Cluster expansion of a lattice gas on the stretched triangular lattice: how to share the energy among clusters

The infinite stretched triangular lattice consists of the integer points (x, y) with x + y even, with metric R² = x² + 5y². Each site has an occupation n = 0 or 1, and H = Σ V nᵢnⱼ + Σ W nᵢnⱼnₖ − Σ μ nᵢ, counting each pair once, with couplings labelled by symmetry class. W₁ acts on every image of the triangle (0,0), (2,0), (1,1) (2 per site). W₂ acts on every image of the triangle (−2,0), (0,0), (1,1) (4 per site).

class | R² | example | pairs per site
1 | 4 | (0,0) to (2,0) | 1
2 | 6 | (0,0) to (1,1) | 2
4 | 16 | (0,0) to (4,0) | 1

Bound the ground-state energy per site, E₀, for (V₁, V₂, V₄, W₁, W₂, μ) = (6, 2, −3, 2, 1, 7), (4, 2, 1, 1, 1, 20) and (8, 4, 2, 1, −1, 8).

With spatial averages θ = ⟨n⟩, P = ⟨nᵢnⱼ⟩ and T = ⟨nᵢnⱼnₖ⟩, the energy per site is E = V₁P₁ + 2V₂P₂ + V₄P₄ + 2W₁T₁ + 4W₂T₂ − μθ. If a cluster's energy ε averages to E over its symmetry images, then E₀ ≥ min ε. Equal shares divide each coefficient by the number of such terms in the cluster. Optimized shares, from a linear program, move weight between terms that are congruent under the lattice's symmetries. Consistent marginals also allow differences of congruent products that are not in H, which average to zero too. Every bound is checked exactly on all states. The clusters need not be nested, and a site's letter also stands for its value.

sites | cluster | terms in θ, P₁, P₂, P₄, T₁, T₂ | states up to symmetry
5 | a (−2,0), b (0,0), c (2,0), d (−1,1), e (1,1) | 5, 3, 4, 1, 3, 4 | 20
7 | a (0,0), b (2,0), c (−1,1), d (1,1), e (3,1), f (0,2), g (2,2) | 7, 4, 8, 1, 6, 8 | 48
10 | a (−2,0), b (0,0), c (2,0), d (−3,1), e (−1,1), f (1,1), g (3,1), k (−2,2), l (0,2), m (2,2) | 10, 7, 12, 4, 10, 16 | 312
11 | a (−2,0), b (0,0), c (2,0), d (4,0), e (−1,1), f (1,1), g (3,1), k (−2,2), l (0,2), m (2,2), o (4,2) | 11, 8, 12, 5, 10, 16 | 576

The 5-site cluster can be checked by hand. The table below lists its states up to symmetry, with their sums of the terms in θ, P₁, P₂, P₄, T₁, T₂, and their energies.
For (6, 2, −3, 2, 1, 7), equal shares for (θ, P₁, P₂, P₄, T₁, T₂) are (−7/5, 2, 1, −3, 4/3, 1), which gives ε₁ ≥ −31/5. Adding −(8/5)(d + e) + (8/5)(a + c) + (3/5)(ad + ce) − (3/5)(bd + be), which averages to 0, gives ε₁′ ≥ −4.
For (4, 2, 1, 1, 1, 20), equal shares are (−4, 4/3, 1, 1, 2/3, 1), which gives ε₂ ≥ −10. Adding (1/2)(a + c) − b − (1/6)(ade + cde) + (1/6)(abe + bcd), which averages to 0, gives ε₂′ ≥ −9.
For (8, 4, 2, 1, −1, 8), equal shares are (−8/5, 8/3, 2, 2, 2/3, −1), which gives ε₃ ≥ −16/5. Adding (8/15)(d + e) − (16/15)b, which averages to 0, gives ε₃′ ≥ −8/3.

abcde | sums of its terms | 15ε₁ | 15ε₁′ | 3ε₂ | 6ε₂′ | 15ε₃ | 15ε₃′
00000 | 0, 0, 0, 0, 0, 0 | 0 | 0 | 0 | 0 | 0 | 0
00001 | 1, 0, 0, 0, 0, 0 | −21 | −45 | −12 | −24 | −24 | −16
00011 | 2, 1, 0, 0, 0, 0 | −12 | −60 | −20 | −40 | −8 | 8
00100 | 1, 0, 0, 0, 0, 0 | −21 | 3 | −12 | −21 | −24 | −24
00101 | 2, 0, 1, 0, 0, 0 | −27 | −18 | −21 | −39 | −18 | −10
00110 | 2, 0, 0, 0, 0, 0 | −42 | −42 | −24 | −45 | −48 | −40
00111 | 3, 1, 1, 0, 0, 1 | −3 | −18 | −26 | −50 | −17 | −1
01000 | 1, 0, 0, 0, 0, 0 | −21 | −21 | −12 | −30 | −24 | −40
01001 | 2, 0, 1, 0, 0, 0 | −27 | −60 | −21 | −48 | −18 | −26
01011 | 3, 1, 2, 0, 1, 0 | 17 | −49 | −24 | −54 | 38 | 38
01100 | 2, 1, 0, 0, 0, 0 | −12 | 12 | −20 | −43 | −8 | −24
01101 | 3, 1, 2, 0, 1, 0 | 17 | 17 | −24 | −51 | 38 | 30
01110 | 3, 1, 1, 0, 0, 1 | −3 | −12 | −26 | −54 | −17 | −25
01111 | 4, 2, 3, 0, 2, 2 | 91 | 58 | −21 | −45 | 64 | 64
10100 | 2, 0, 0, 1, 0, 0 | −87 | −39 | −21 | −36 | −18 | −18
10101 | 3, 0, 1, 1, 0, 0 | −93 | −60 | −30 | −54 | −12 | −4
10111 | 4, 1, 2, 1, 0, 2 | −39 | −21 | −29 | −54 | 4 | 20
11100 | 3, 2, 0, 1, 0, 0 | −48 | 0 | −25 | −50 | 38 | 22
11101 | 4, 2, 2, 1, 1, 1 | −4 | 20 | −26 | −51 | 69 | 61
11111 | 5, 3, 4, 1, 3, 4 | 120 | 120 | −15 | −30 | 120 | 120

For (6, 2, −3, 2, 1, 7), take particles only where x − y ≡ 0 mod 4 (2-site cell). Its moments (θ, P₁, P₂, P₄, T₁, T₂) are (1/2, 0, 1/4, 1/2, 0, 0), so E₀ ≤ −4. The table gives a lowest state of each cluster under equal shares, and its lower bounds. Gaps, in brackets, are relative to the ordering energy (a uniformly random configuration’s energy minus this one’s), −3/4 + 4 = 13/4. Consistent marginals gain nothing over optimized shares on these clusters.

sites | lowest state | equal | optimized
5 | 10101 | −31/5 (68%) | −4
7 | 0110101 | −6 (62%) | −4
10 | 1010101101 | −307/60 (34%) | −4
11 | 01011010101 | −707/165 (8.8%) | −4

So E₀ = −4. On 5 sites equal shares pick 10101, which, averaged over the cluster's symmetries, gives ⟨a⟩ = 1 but ⟨d⟩ = 1/2, although these are congruent.

For (4, 2, 1, 1, 1, 20), take vacancies only where x ≡ 0 mod 3 (3-site cell). Its moments are (2/3, 1/3, 1/3, 1/3, 0, 1/3), so E₀ ≤ −9. Gaps, in brackets, are relative to the ordering energy, −7 + 9 = 2. Consistent marginals gain nothing over optimized shares on these clusters.

sites | lowest state | equal | optimized
5 | 10101 | −10 (50%) | −9
7 | 1100111 | −72/7 (64%) | −9
10 | 1111001111 | −457/42 (94%) | −9
11 | 11110001111 | −591/55 (87%) | −9

So E₀ = −9. On 5 sites equal shares pick 10101, which gives ⟨b⟩ = 0 but ⟨d⟩ = 1/2.

For (8, 4, 2, 1, −1, 8), take particles only where x ≡ 0 mod 3 (3-site cell). Its moments are (1/3, 0, 0, 0, 0, 0), so E₀ ≤ −8/3. Gaps, in brackets, are relative to the ordering energy, 1/4 + 8/3 = 35/12. Consistent marginals gain nothing over optimized shares on these clusters.

sites | lowest state | equal | optimized
5 | 00110 | −16/5 (18%) | −8/3
7 | 0110001 | −24/7 (26%) | −8/3
10 | 0101001010 | −16/5 (18%) | −8/3
11 | 10010101001 | −40/11 (33%) | −8/3

So E₀ = −8/3.

The linear programs for the two largest clusters took 0.1 s on 10 sites and 0.3 s on 11 sites.